Free energy of the three-state Potts ferromagnet on the maple-leaf lattice

The infinite maple-leaf lattice has sites A to F in each cell (x,y). The bonds are A–B, A–C, A–D, A–E(0,−1), A–F(0,−1), B–C, B–D(−1,0), B–E(−1,0), B–F(0,−1), C–D, C–E(−1,0), C–F, D–E, D–F, E–F and their translates, where a bare letter means cell 0. Each site has one of the colours a, b, c, and δᵢⱼ is 1 for equal colours and 0 otherwise. The Boltzmann weight has a factor 2^δᵢⱼ for each bond. Z sums these weights on a box of N sites with free boundaries. Bound p = lim (ln Z)/N, which is −βf per site.

Bounds are rounded outwards (lower ones down, upper ones up). Gaps and percentages come from the printed numbers.

Give the states a, b, c independent probabilities (19/21, 1/21, 1/21) on every site. By Gibbs–Bogoliubov, p is at least any state's entropy plus its mean log weight, here 0.3805 + 2.0578 ln 2, so p ≥ 1.8068.

Order the sites by y, then x, then letter, and write the weight as a product of one factor W per site, which depends on that site and on a few earlier ones, its shield. Summing over the last site turns its W into a number R(shield), and so on backwards, so each site multiplies Z by between min R and max R. Moving a positive factor from some sites in one W to their translates in another leaves p unchanged, and can make R more even. Each site is numbered 0, and its shield 1, 2, … is the first k of its list, but always includes those before the semicolon, with which it interacts.
A: F(0,−1), E(0,−1); E(−1,0), D(−1,0), F(1,−1), E(1,−1), F(2,−1)
B: A, E(−1,0), D(−1,0), F(0,−1); F(1,−1), E(1,−1), F(−1,0)
C: B, A, E(−1,0); F(1,−1), E(1,−1), F(−1,0), F(2,−1)
D: C, A; F(1,−1), E(1,−1), F(2,−1), F(−1,0), E(−1,0)
E: D; F(1,−1), C, E(1,−1), F(2,−1), F(−1,0), E(−1,0)
F: E, D, C; F(−1,0), E(−1,0), F(2,−1), F(−2,0)
Shield states are listed up to permuting the colours.

With nothing moved, only the sites that interact with site 0 matter.
A: W = 2^(δ₀₁ + δ₀₂), so R(aa) = 4 + 2 = 6, R(ab) = 2×2 + 1 = 5.
B: W = 2^(δ₀₁ + δ₀₂ + δ₀₃ + δ₀₄), so R(aaaa) = 16 + 2 = 18, R(aaab) = R(aaba) = R(abaa) = R(abbb) = 8 + 2 + 1 = 11, R(aabb) = R(abab) = R(abba) = 2×4 + 1 = 9, and otherwise R = 8.
C: W = 2^(δ₀₁ + δ₀₂ + δ₀₃), so R(aaa) = 8 + 2 = 10, R(aab) = R(aba) = R(abb) = 4 + 2 + 1 = 7, R(abc) = 3×2 = 6.
D: W = 2^(δ₀₁ + δ₀₂), so R(aa) = 4 + 2 = 6, R(ab) = 2×2 + 1 = 5.
E: W = 2^δ₀₁, and R = 2 + 2 = 4 always.
F: W = 2^(δ₀₁ + δ₀₂ + δ₀₃), so R(aaa) = 8 + 2 = 10, R(aab) = R(aba) = R(abb) = 4 + 2 + 1 = 7, R(abc) = 3×2 = 6.
Hence 5 × 8 × 6 × 5 × 4 × 6 ≤ e^(6p) ≤ 6 × 18 × 10 × 6 × 4 × 10, and 1.711 ≤ p ≤ 2.078.

At k = 1, move factors from 1,2 of A to 0,1 of F; 1,4 of B to 0,1 of A; 2,3 of B to 0,1 of E; 1,2 of C to 0,1 of B; 1,2 of D to 0,2 of C; 2,3 of F to 0,1 of D and 1,2 of F to 0,1 of E.
A: W = 2^(δ₀₁ + δ₀₂) · (4/5)^δ₁₂ · (6/5)^δ₀₁, so R(aa) = 96/25 + 2×4/5 = 136/25, R(ab) = 12/5 + 2 + 1 = 27/5.
B: W = 2^(δ₀₁ + δ₀₂ + δ₀₃ + δ₀₄) · (5/6)^(δ₁₄ + δ₂₃) · (5/4)^δ₀₁, so R(aaaa) = 125/9 + 2×25/36 = 275/18, R(aaab) = R(aaba) = R(abaa) = 65/6, R(aabb) = R(abab) = 10, R(aabc) = R(abac) = 9, R(abba) = 125/36 + 25/9 + 25/36 = 125/18, R(abbb) = 115/12, R(abbc) = 85/12, R(abca) = 15/2, R(abcb) = R(abcc) = 17/2.
C: W = 2^(δ₀₁ + δ₀₂ + δ₀₃) · (4/5)^(−δ₀₂ + δ₁₂), so R(aaa) = 8 + 2×4/5 = 48/5, R(aab) = 4 + 8/5 + 4/5 = 32/5, R(aba) = 4 + 5/2 + 1 = 15/2, R(abb) = 2 + 5 + 1 = 8, R(abc) = 2×2 + 5/2 = 13/2.
D: W = 2^(δ₀₁ + δ₀₂) · (4/5)^δ₁₂ · (6/5)^δ₀₁, so R(aa) = 96/25 + 2×4/5 = 136/25, R(ab) = 12/5 + 2 + 1 = 27/5.
E: W = 2^δ₀₁ · (6/5)^δ₀₁ · (5/4)^δ₀₁, and R = 3 + 2 = 5 always.
F: W = 2^(δ₀₁ + δ₀₂ + δ₀₃) · (5/4)^(δ₀₁ − δ₁₂) · (5/6)^δ₂₃, so R(aaa) = R(aba) = 20/3 + 2×2/3 = 8, R(aab) = 4 + 8/5 + 4/5 = 32/5, R(abb) = 25/12 + 10/3 + 5/6 = 25/4, R(abc) = 5/2 + 2×2 = 13/2.
Hence 27/5 × 125/18 × 32/5 × 27/5 × 5 × 25/4 ≤ e^(6p) ≤ 136/25 × 275/18 × 48/5 × 136/25 × 5 × 8, and 1.768 ≤ p ≤ 2.011.

At k = 5, move factors from 1,3 of A to 2,0 of E; 1,2 of A to 0,1 of F; 1,2 of B to 0,3 of A; 1,4 of B to 0,1 of A; 2,3 of C to 0,3 of A; 1,2 of C to 0,1 of B; 1,2 of D to 0,2 of C; 2,3 of F to 0,1 of D; 1,2 of F to 0,1 of E and 1,3 of F to 0,3 of E.
A: W = 2^(δ₀₁ + δ₀₂) · (4/5)^(−δ₀₃ + δ₁₃) · (3/4)^δ₁₂ · (7/5)^(δ₀₁ + δ₀₃). The 41 sums run from R(aabaa) = 21/5 + 21/16 + 3/4 = 501/80 to R(abbaa) = 14/5 + 7/2 + 1 = 73/10.
B: W = 2^(δ₀₁ + δ₀₂ + δ₀₃ + δ₀₄) · (5/7)^(δ₁₂ + δ₁₄) · (5/4)^δ₀₁. The 41 sums run from R(aabca) = 25/7 + 2×10/7 = 45/7 to R(abbba) = 5/2 + 8 + 1 = 23/2.
C: W = 2^(δ₀₁ + δ₀₂ + δ₀₃) · (4/5)^(−δ₀₂ + δ₁₂ + δ₂₃). The 41 sums run from R(aabaa) = 4 + 8/5 + 4/5 = 32/5 to R(aaaaa) = 32/5 + 2×16/25 = 192/25.
D: W = 2^(δ₀₁ + δ₀₂) · (4/5)^δ₁₂ · (6/5)^δ₀₁, so R(aaaaa) = R(aaaab) = R(aaaba) = R(aaabb) = R(aaabc) = R(aabaa) = R(aabab) = R(aabac) = R(aabba) = R(aabbb) = R(aabbc) = R(aabca) = R(aabcb) = R(aabcc) = 96/25 + 2×4/5 = 136/25, and otherwise R = 27/5.
E: W = 2^δ₀₁ · (5/4)^(δ₀₁ + δ₀₂ + δ₀₃). The 41 sums run from R(abcaa) = 5/2 + 2×5/4 = 5 to R(aaaaa) = 125/32 + 2 = 189/32.
F: W = 2^(δ₀₁ + δ₀₂ + δ₀₃) · (4/3)^δ₀₁ · (5/6)^δ₂₃ · (4/5)^(δ₁₂ + δ₁₃), so R(aaaaa) = R(aaaab) = R(aaaba) = R(aaabb) = R(aaabc) = 256/45 + 2×8/15 = 304/45, R(abbaa) = R(abbab) = R(abbac) = R(abbba) = R(abbbb) = R(abbbc) = R(abbca) = R(abbcb) = R(abbcc) = 20/9 + 10/3 + 5/6 = 115/18, and otherwise R = 20/3.
Hence 501/80 × 45/7 × 32/5 × 27/5 × 5 × 115/18 ≤ e^(6p) ≤ 73/10 × 23/2 × 192/25 × 136/25 × 189/32 × 304/45, and 1.783 ≤ p ≤ 1.975.

Next, arbitrary moved factors are optimized for each side separately, the lower one by a local search. The upper bound is then the Markov entropy decomposition, which replaces the entropy per site by that of a site given its shield. Gaps are relative to Δ = p − 1.6762, the gain over uniformly random states, which is 0.204 at the midpoint of the best bounds.
k | shield states | p ≥ | p ≤ | gap/Δ | time
1 | 29 | 1.833 | 1.979 | 72% | 0.2 s
2 | 30 | 1.834 | 1.979 | 71% | 0.2 s
3 | 39 | 1.847 | 1.928 | 40% | 0.3 s
4 | 84 | 1.862 | 1.904 | 21% | 0.3 s
5 | 246 | 1.870 | 1.892 | 11% | 0.8 s
6 | 732 | 1.873 | 1.889 | 7.8% | 6 s
7 | 2,190 | 1.8759 | 1.8850 | 4.5% | 5 s

The Bethe approximation, 1.8316, lies 22% of Δ below the best lower bound. At k = 5, the upper bound is 2.078 with nothing moved, no better with one-site factors, 1.898 with pairs, 1.894 with triples and 1.892 with four-site factors, as with all factors.

The local distribution that attains the k = 7 upper bound has, uncertified, ⟨δᵢⱼ⟩ = 0.656, against 0.823 in the product state. With the weight 2^(δᵢⱼ) changed to w^(δᵢⱼ), w = 5/3 gives p ≤ 1.6217 and w = 12/5 gives p ≤ 2.2336. As p is convex in ln w, with slope (5/2)⟨δᵢⱼ⟩, chords to p ≥ 1.8759 prove 0.55 ≤ ⟨δᵢⱼ⟩ ≤ 0.79, averaged over bonds. For the entropy s = p − (5/2)⟨δᵢⱼ⟩ ln(2) that means 0.50 ≤ s ≤ 0.94, out of ln 3 = 1.099.